A lower bound worked in full for methylketene (CH₃CHCO), (4e, 4o)

The model geometry is Cs, with these bond lengths in Å: C1–O 1.17; C1–C2 1.29; C2–C3 1.50; C2–H1 1.08; C3–H2, C3–H4 1.09; C3–H3 1.09. Angles: O–C1–C2 180°, C1–C2–C3 124°, H1–C2–C3 117°, H3–C3–C2 111°, H2–C3–C2 110°. Dihedrals: H2–C3–C2–C1 −120°, C1–C2–C3–H3 0°, H1–C2–C3–H3 180°. H is the Coulomb Hamiltonian of 4 electrons in the 4 natural orbitals of a ¹A′ CASSCF/cc-pVDZ solution, with 13 inner orbitals (11 a′, 2 a″) kept full.

Orbitals (Cs labels; main atomic weights):
1 (a″): on O; O 2p 85%, C2 2p 9%
2 (a′): π(C1–O); O 2p 70%, C1 2p 28%
3 (a′): π*(C1–O); C1 2p 60%, O 2p 27%, non-valence 10%
4 (a″): π*(C1–O, C1–C2); C1 2p 39%, C2 2p 20%, non-valence 29%

With E_pq = Σ_σ a†_pσ a_qσ, and leaving out the constant energy of the nuclei and inner orbitals, H = Σ h_pq E_pq + ½ Σ (pq|rs)(E_pq E_rs − δ_qr E_ps). The integrals below, rounded to whole millihartrees (mEh), define this finite model, whose lower bounds say nothing about the continuum. Those not related to them by permutation symmetry are zero.
h₁₁ = −2347, h₂₂ = −2334, h₃₃ = −1699, h₄₄ = −1342, h₁₄ = −485, h₂₃ = 462
(11|11) = 672, (22|22) = 617, (33|33) = 599, (44|44) = 519, (11|22) = 580, (11|33) = 545, (11|44) = 555, (22|33) = 584, (22|44) = 506, (33|44) = 510
(12|12) = 27, (13|13) = 16, (14|14) = 157, (23|23) = 180, (24|24) = 14, (34|34) = 19
(11|14) = 200, (11|23) = −166, (12|13) = −15, (12|24) = 8, (12|34) = −18, (13|24) = −14, (13|34) = 10, (14|22) = 141, (14|23) = −132, (14|33) = 121, (14|44) = 126, (22|23) = −140, (23|33) = −98, (23|44) = −91, (24|34) = −4

Enclose its lowest singlet energy E by a trial state and a certificate short enough to check.

Energy bounds are rounded outwards (lower ones down, upper ones up), and floors on eigenvalues and the certificate's constant are rounded down. Gaps come from the printed energies.

The determinant Φ with occupations |2200⟩ has E₀ = 2h₁₁ + 2h₂₂ + (11|11) + (22|22) + 4(11|22) − 2(12|12) = −5807. These orthogonal functions have its spin:
E₃₂E₄₁Φ, with squared norm 4 and coupling to Φ −2(13|24) + 4(14|23) = −500
E₃₂²Φ/2, with coupling to Φ (23|23) = 180, lies −2h₂₂ + 2h₃₃ − (22|22) + (33|33) − 4(11|22) + 4(11|33) + 2(12|12) − 2(13|13) = 1134 above it
E₄₁²Φ/2, with coupling to Φ (14|14) = 157
E₃₁²E₄₂²Φ/4, with coupling to Φ 0
On Φ and these, H − E₀ has the lower triangle [0; −500, 6656; 180, −492, 1134; 157, −492, 0, 1587; 0, −500, 157, 180, 2845]. The coefficients 1, 0.06, −0.13, −0.08, 0.02 give E ≤ −5807 − 67.693/1.0381 ≤ −5872.20. Full CI, which is numerically exact, gives E ≤ −5873.872, so the correlation energy E₀ − E is 66.872 mEh.

On 4 electrons, H is a sum over pairs of K = (h + h′)/3 + v, where h and h′ act on the pair's two electrons and v is their repulsion. A singlet has on average 3 singlet and 3 triplet pairs. Each costs at least K's lowest eigenvalue for its spin (the D condition). The normalized pair 11 has 2×(−2347)/3 + 672 = −892.7, and 12 has (−2347 − 2334)/3 + 580 ± 27. Here are K's blocks, as rounded lower triangles, each with a floor on its eigenvalues that was proved by exact elimination.
Singlet 11, 14, 22, 23, 33, 44: [−892.7; 54.2, −517.7; 27.0, 11.3, −939.0; −21.2, −32.0, 19.8, −580.3; 16.0, 14.1, 180.0, 79.2, −533.7; 157.0, −50.4, 14.0, −5.7, 19.0, −375.7] ≥ −1011.8
Singlet 12, 13, 24, 34: [−953.3; −27.0, −787.7; −12.7, −150.0, −705.3; −146.0, −30.7, 59.0, −484.7] ≥ −1002.7
Triplet 12, 13, 24, 34: [−1007.3; 3.0, −819.7; 28.7, 114.0, −733.3; 118.0, 50.7, 67.0, −522.7] ≥ −1036.2
Triplet 14, 23: [−831.7; −4.0, −940.3] ≥ −940.5
So E ≥ −3×1011.8 − 3×1036.2 = −6144.0, a gap of 404% of the correlation energy.

Holes give the Q condition. The full shell has the Fock elements F₁₁ = −2347 + 672 + 2×580 − 27 + 2×545 − 16 + 2×555 − 157 = 1485, F₂₂ = −2334 + 617 + 2×580 − 27 + 2×584 − 180 + 2×506 − 14 = 1402, F₃₃ = −1699 + 599 + 2×545 − 16 + 2×584 − 180 + 2×510 − 19 = 1963, F₄₄ = −1342 + 519 + 2×555 − 157 + 2×506 − 14 + 2×510 − 19 = 2129, F₁₄ = 347 and F₂₃ = −271, and the energy tr(h + F) = −743. Its 4 holes have −F for h and the same repulsion, and form 3 singlet and 3 triplet pairs.
Singlet 11, 14, 22, 23, 33, 44: [−318.0; 119.3, −492.7; 27.0, 11.3, −317.7; −21.2, −32.0, −70.2, −357.7; 16.0, 14.1, 180.0, −10.8, −709.7; 157.0, 14.6, 14.0, −5.7, 19.0, −900.3] ≥ −941.5
Singlet 12, 13, 24, 34: [−355.3; −90.7, −588.3; 33.3, −150.0, −657.0; −146.0, 15.3, −4.7, −835.0] ≥ −876.3
Triplet 12, 13, 24, 34: [−409.3; −60.7, −620.3; −17.3, 114.0, −685.0; 118.0, 4.7, 3.3, −873.0] ≥ −902.6
Triplet 14, 23: [−806.7; −4.0, −717.7] ≥ −806.9
So E ≥ −743 − 3×941.5 − 3×902.6 = −6275.3, a gap of 600%.

Subtracting squares first does better. Let γ_pq = ⟨E_pq⟩ and Γ_pq,rs = Σ_στ ⟨a†_pσ a†_qτ a_sτ a_rσ⟩ = Γ_qp,sr = Γ_rs,pq in a real state, so that ⟨H⟩ = Σ h_pq γ_pq + ½ Σ (pr|qs) Γ_pq,rs. ‖B‖² is ⟨B†B⟩ summed over any spin components, P†_pq = a†_p↑a†_q↓ + a†_q↑a†_p↓ (one term if p = q), and σ_pq = a†_p σ a_q with Pauli's matrices.
s₁ = ‖E₁₄ − 0.48E₂₃ − 0.19E₃₂ + 0.16E₄₁‖² = 0.0256γ₁₁ + 0.0361γ₂₂ + 0.2304γ₃₃ + γ₄₄ + 1.0256Γ₁₄,₄₁ + 0.2665Γ₂₃,₃₂ + 0.32Γ₁₁,₄₄ − 0.5336Γ₁₂,₄₃ − 1.0208Γ₁₃,₄₂ + 0.1824Γ₂₂,₃₃
s₂ = ‖E₂₃ + 0.3E₄₄ + 0.13E₃₂ − 0.12E₄₁‖² = 0.0144γ₁₁ + 0.0169γ₂₂ + γ₃₃ + 0.09γ₄₄ − 0.072γ₁₄ + 0.0144Γ₁₄,₄₁ + 1.0169Γ₂₃,₃₂ + 0.09Γ₄₄,₄₄ − 0.24Γ₁₂,₄₃ − 0.0312Γ₁₃,₄₂ − 0.072Γ₁₄,₄₄ + 0.26Γ₂₂,₃₃ + 0.678Γ₂₄,₃₄
s₃ = ‖σ₃₃ − 0.45σ₂₃ + 0.29σ₂₂‖² = 0.2523γ₂₂ + 3.6075γ₃₃ − 0.783γ₂₃ − 0.2523Γ₂₂,₂₂ − 0.985Γ₂₃,₂₃ − 1.3625Γ₂₃,₃₂ − 3Γ₃₃,₃₃ + 0.783Γ₂₂,₂₃ + 2.7Γ₂₃,₃₃
s₄ = ‖P†₁₁ + 0.2P†₁₄ − 0.15P†₂₃ + 0.09P†₄₄‖² = 1.1331 − 1.04γ₁₁ − 0.0225γ₂₂ − 0.0225γ₃₃ − 0.0481γ₄₄ − 0.436γ₁₄ + 0.5Γ₁₁,₁₁ + 0.04Γ₁₄,₁₄ + 0.04Γ₁₄,₄₁ + 0.0225Γ₂₃,₂₃ + 0.0225Γ₂₃,₃₂ + 0.00405Γ₄₄,₄₄ + 0.4Γ₁₁,₁₄ − 0.3Γ₁₁,₂₃ + 0.09Γ₁₁,₄₄ − 0.06Γ₁₄,₂₃ − 0.06Γ₁₄,₃₂ + 0.036Γ₁₄,₄₄ − 0.027Γ₂₃,₄₄
s₅ = ‖P†₁₂ − 0.2P†₁₃ − 0.1P†₃₄‖² = 2.1 − 1.04γ₁₁ − γ₂₂ − 0.05γ₃₃ − 0.01γ₄₄ − 0.04γ₁₄ + 0.4γ₂₃ + Γ₁₂,₁₂ + Γ₁₂,₂₁ + 0.04Γ₁₃,₁₃ + 0.04Γ₁₃,₃₁ + 0.01Γ₃₄,₃₄ + 0.01Γ₃₄,₄₃ − 0.4Γ₁₂,₁₃ − 0.4Γ₁₂,₃₁ − 0.2Γ₁₂,₃₄ − 0.2Γ₁₂,₄₃ + 0.04Γ₁₃,₃₄ + 0.04Γ₁₃,₄₃
s₆ = ‖P†₂₂ + 0.16P†₁₁ + 0.14P†₃₃ + 0.04P†₄₄‖² = 1.0468 − 0.0256γ₁₁ − γ₂₂ − 0.0196γ₃₃ − 0.0016γ₄₄ + 0.0128Γ₁₁,₁₁ + 0.5Γ₂₂,₂₂ + 0.0098Γ₃₃,₃₃ + 0.0008Γ₄₄,₄₄ + 0.16Γ₁₁,₂₂ + 0.0224Γ₁₁,₃₃ + 0.0064Γ₁₁,₄₄ + 0.14Γ₂₂,₃₃ + 0.04Γ₂₂,₄₄ + 0.0056Γ₃₃,₄₄
s₇ = ‖E₁₃ − 0.68E₃₄ + 0.4E₂₁ − 0.06E₂₄‖² = 0.16γ₁₁ + γ₃₃ + 0.466γ₄₄ − 0.048γ₁₄ + 0.16Γ₁₂,₂₁ + Γ₁₃,₃₁ + 0.0036Γ₂₄,₄₂ + 0.4624Γ₃₄,₄₃ + 0.8Γ₁₁,₂₃ − 0.048Γ₁₂,₂₄ − 0.544Γ₁₃,₂₄ − 0.12Γ₁₄,₃₂ − 1.36Γ₁₄,₃₃ + 0.0816Γ₂₄,₄₃
s₈ = ‖E₂₄ − 0.51E₃₄ − 0.37E₁₃ + 0.21E₂₁‖² = 0.0441γ₁₁ + 0.1369γ₃₃ + 1.2601γ₄₄ + 0.42γ₁₄ + 0.0441Γ₁₂,₂₁ + 0.1369Γ₁₃,₃₁ + Γ₂₄,₄₂ + 0.2601Γ₃₄,₄₃ − 0.1554Γ₁₁,₂₃ + 0.42Γ₁₂,₂₄ − 0.2142Γ₁₃,₂₄ − 0.74Γ₁₄,₃₂ + 0.3774Γ₁₄,₃₃ − 1.02Γ₂₄,₄₃
s₉ = ‖P†₁₃ + 0.19P†₁₂ − 0.06P†₃₄‖² = 2.0794 − 1.0361γ₁₁ − 0.0361γ₂₂ − 1.0036γ₃₃ − 0.0036γ₄₄ + 0.12γ₁₄ − 0.38γ₂₃ + 0.0361Γ₁₂,₁₂ + 0.0361Γ₁₂,₂₁ + Γ₁₃,₁₃ + Γ₁₃,₃₁ + 0.0036Γ₃₄,₃₄ + 0.0036Γ₃₄,₄₃ + 0.38Γ₁₂,₁₃ + 0.38Γ₁₂,₃₁ − 0.0228Γ₁₂,₃₄ − 0.0228Γ₁₂,₄₃ − 0.12Γ₁₃,₃₄ − 0.12Γ₁₃,₄₃

In ⟨H⟩ − 339s₁ − 215s₂ − 22.3s₃ − 292s₄ − 85.3s₅ − 154s₆ − 76s₇ − 49s₈ − 8s₉, these coefficients change:
constant: −1.1331×292 − 2.1×85.3 − 1.0468×154 − 2.0794×8 ≥ −687.84
γ₁₁: −2347 − 0.0256×339 − 0.0144×215 + 1.04×292 + 1.04×85.3 + 0.0256×154 − 0.16×76 − 0.0441×49 + 1.0361×8 ≈ −1968.47
γ₂₂: −2334 − 0.0361×339 − 0.0169×215 − 0.2523×22.3 + 0.0225×292 + 85.3 + 154 + 0.0361×8 ≈ −2109.34
γ₃₃: −1699 − 0.2304×339 − 215 − 3.6075×22.3 + 0.0225×292 + 0.05×85.3 + 0.0196×154 − 76 − 0.1369×49 + 1.0036×8 ≈ −2133.38
γ₄₄: −1342 − 339 − 0.09×215 + 0.0481×292 + 0.01×85.3 + 0.0016×154 − 0.466×76 − 1.2601×49 + 0.0036×8 ≈ −1782.34
γ₁₄: −970 + 0.072×215 + 0.436×292 + 0.04×85.3 + 0.048×76 − 0.42×49 − 0.12×8 ≈ −841.69
γ₂₃: 924 + 0.783×22.3 − 0.4×85.3 + 0.38×8 ≈ 910.38
Γ₁₁,₁₁: 336 − 0.5×292 − 0.0128×154 ≈ 188.03
Γ₁₂,₁₂: 580 − 85.3 − 0.0361×8 ≈ 494.41
Γ₁₂,₂₁: 27 − 85.3 − 0.16×76 − 0.0441×49 − 0.0361×8 ≈ −72.91
Γ₁₃,₁₃: 545 − 0.04×85.3 − 8 ≈ 533.59
Γ₁₃,₃₁: 16 − 0.04×85.3 − 76 − 0.1369×49 − 8 ≈ −78.12
Γ₁₄,₁₄: 555 − 0.04×292 = 543.32
Γ₁₄,₄₁: 157 − 1.0256×339 − 0.0144×215 − 0.04×292 ≈ −205.45
Γ₂₂,₂₂: 308.5 + 0.2523×22.3 − 0.5×154 ≈ 237.13
Γ₂₃,₂₃: 584 + 0.985×22.3 − 0.0225×292 ≈ 599.4
Γ₂₃,₃₂: 180 − 0.2665×339 − 1.0169×215 + 1.3625×22.3 − 0.0225×292 ≈ −105.16
Γ₂₄,₄₂: 14 − 0.0036×76 − 49 ≈ −35.27
Γ₃₃,₃₃: 299.5 + 3×22.3 − 0.0098×154 ≈ 364.89
Γ₃₄,₃₄: 510 − 0.01×85.3 − 0.0036×8 ≈ 509.12
Γ₃₄,₄₃: 19 − 0.01×85.3 − 0.4624×76 − 0.2601×49 − 0.0036×8 ≈ −29.77
Γ₄₄,₄₄: 259.5 − 0.09×215 − 0.00405×292 − 0.0008×154 ≈ 238.84
Γ₁₁,₁₄: 400 − 0.4×292 = 283.2
Γ₁₁,₂₂: 27 − 0.16×154 = 2.36
Γ₁₁,₂₃: −30 + 0.3×292 − 0.8×76 + 0.1554×49 ≈ 4.41
Γ₁₁,₃₃: 16 − 0.0224×154 ≈ 12.55
Γ₁₁,₄₄: 157 − 0.32×339 − 0.09×292 − 0.0064×154 ≈ 21.25
Γ₁₂,₁₃: −332 + 0.4×85.3 − 0.38×8 = −300.92
Γ₁₂,₂₄: 16 + 0.048×76 − 0.42×49 ≈ −0.93
Γ₁₂,₃₁: −30 + 0.4×85.3 − 0.38×8 = 1.08
Γ₁₂,₃₄: −28 + 0.2×85.3 + 0.0228×8 ≈ −10.76
Γ₁₂,₄₃: −264 + 0.5336×339 + 0.24×215 + 0.2×85.3 + 0.0228×8 ≈ −14.27
Γ₁₃,₂₄: −36 + 0.544×76 + 0.2142×49 ≈ 15.84
Γ₁₃,₃₄: 20 − 0.04×85.3 + 0.12×8 ≈ 17.55
Γ₁₃,₄₂: −264 + 1.0208×339 + 0.0312×215 ≈ 88.76
Γ₁₃,₄₃: 242 − 0.04×85.3 + 0.12×8 ≈ 239.55
Γ₁₄,₂₃: −36 + 0.06×292 = −18.48
Γ₁₄,₃₂: −28 + 0.06×292 + 0.12×76 + 0.74×49 = 34.9
Γ₁₄,₃₃: 20 + 1.36×76 − 0.3774×49 ≈ 104.87
Γ₁₄,₄₄: 252 + 0.072×215 − 0.036×292 ≈ 256.97
Γ₂₂,₂₃: −280 − 0.783×22.3 ≈ −297.46
Γ₂₂,₃₃: 180 − 0.1824×339 − 0.26×215 − 0.14×154 ≈ 40.71
Γ₂₂,₄₄: 14 − 0.04×154 = 7.84
Γ₂₃,₃₃: −196 − 2.7×22.3 = −256.21
Γ₂₃,₄₄: −8 + 0.027×292 ≈ −0.12
Γ₂₄,₃₄: −182 − 0.678×215 = −327.77
Γ₂₄,₄₃: −8 − 0.0816×76 + 1.02×49 ≈ 35.78
Γ₃₃,₄₄: 19 − 0.0056×154 ≈ 18.14
Sharing each, unrounded, among its equal moments gives new integrals, and a new K.
Singlet 11, 14, 22, 23, 33, 44: [−936.26; 1.86, −912.40; 2.36, 11.31, −931.97; 3.12, 8.21, 4.24, −920.01; 12.55, 74.15, 40.71, 33.41, −692.47; 21.25, −16.68, 7.84, −0.08, 18.14, −710.54] ≥ −939.14
Singlet 12, 13, 24, 34: [−937.77; 1.81, −911.82; 0.25, 52.30, −826.50; −12.51, −11.73, 5.73, −825.89] ≥ −939.17
Triplet 12, 13, 24, 34: [−791.95; 0.73, −755.58; −1.18, −36.46, −755.95; 1.75, 29.28, −30.04, −766.35] ≥ −792.46
Triplet 14, 23: [−501.50; −26.69, −709.68] ≥ −713.05
So E ≥ −687.84 − 3×939.17 − 3×792.46 = −5882.73, a gap of 13%, and with the short trial state −5882.73 ≤ E ≤ −5872.20.

What each square buys, with the weights optimized afresh each time:
square | E ≥ with those up to it | E ≥ with all but it
s₁ | −6037.9 | −6056.1
s₂ | −6005.7 | −5925.9
s₃ | −6004.9 | −5900.7
s₄ | −5986.1 | −5987.3
s₅ | −5953.5 | −5980.4
s₆ | −5913.9 | −5944.3
s₇ | −5894.0 | −5909.6
s₈ | −5885.2 | −5894.0
s₉ | −5882.5 | −5885.2

A semidefinite program over all squares of aa, a†a† and a†a (DQG) certifies −5875.374 (a gap of 2.2%, in 0.03 s). Adding T1 and T2′, the sums of two squares of cubic operators whose three-electron terms cancel, gives −5874.088 (a gap of 0.32%, in 0.09 s).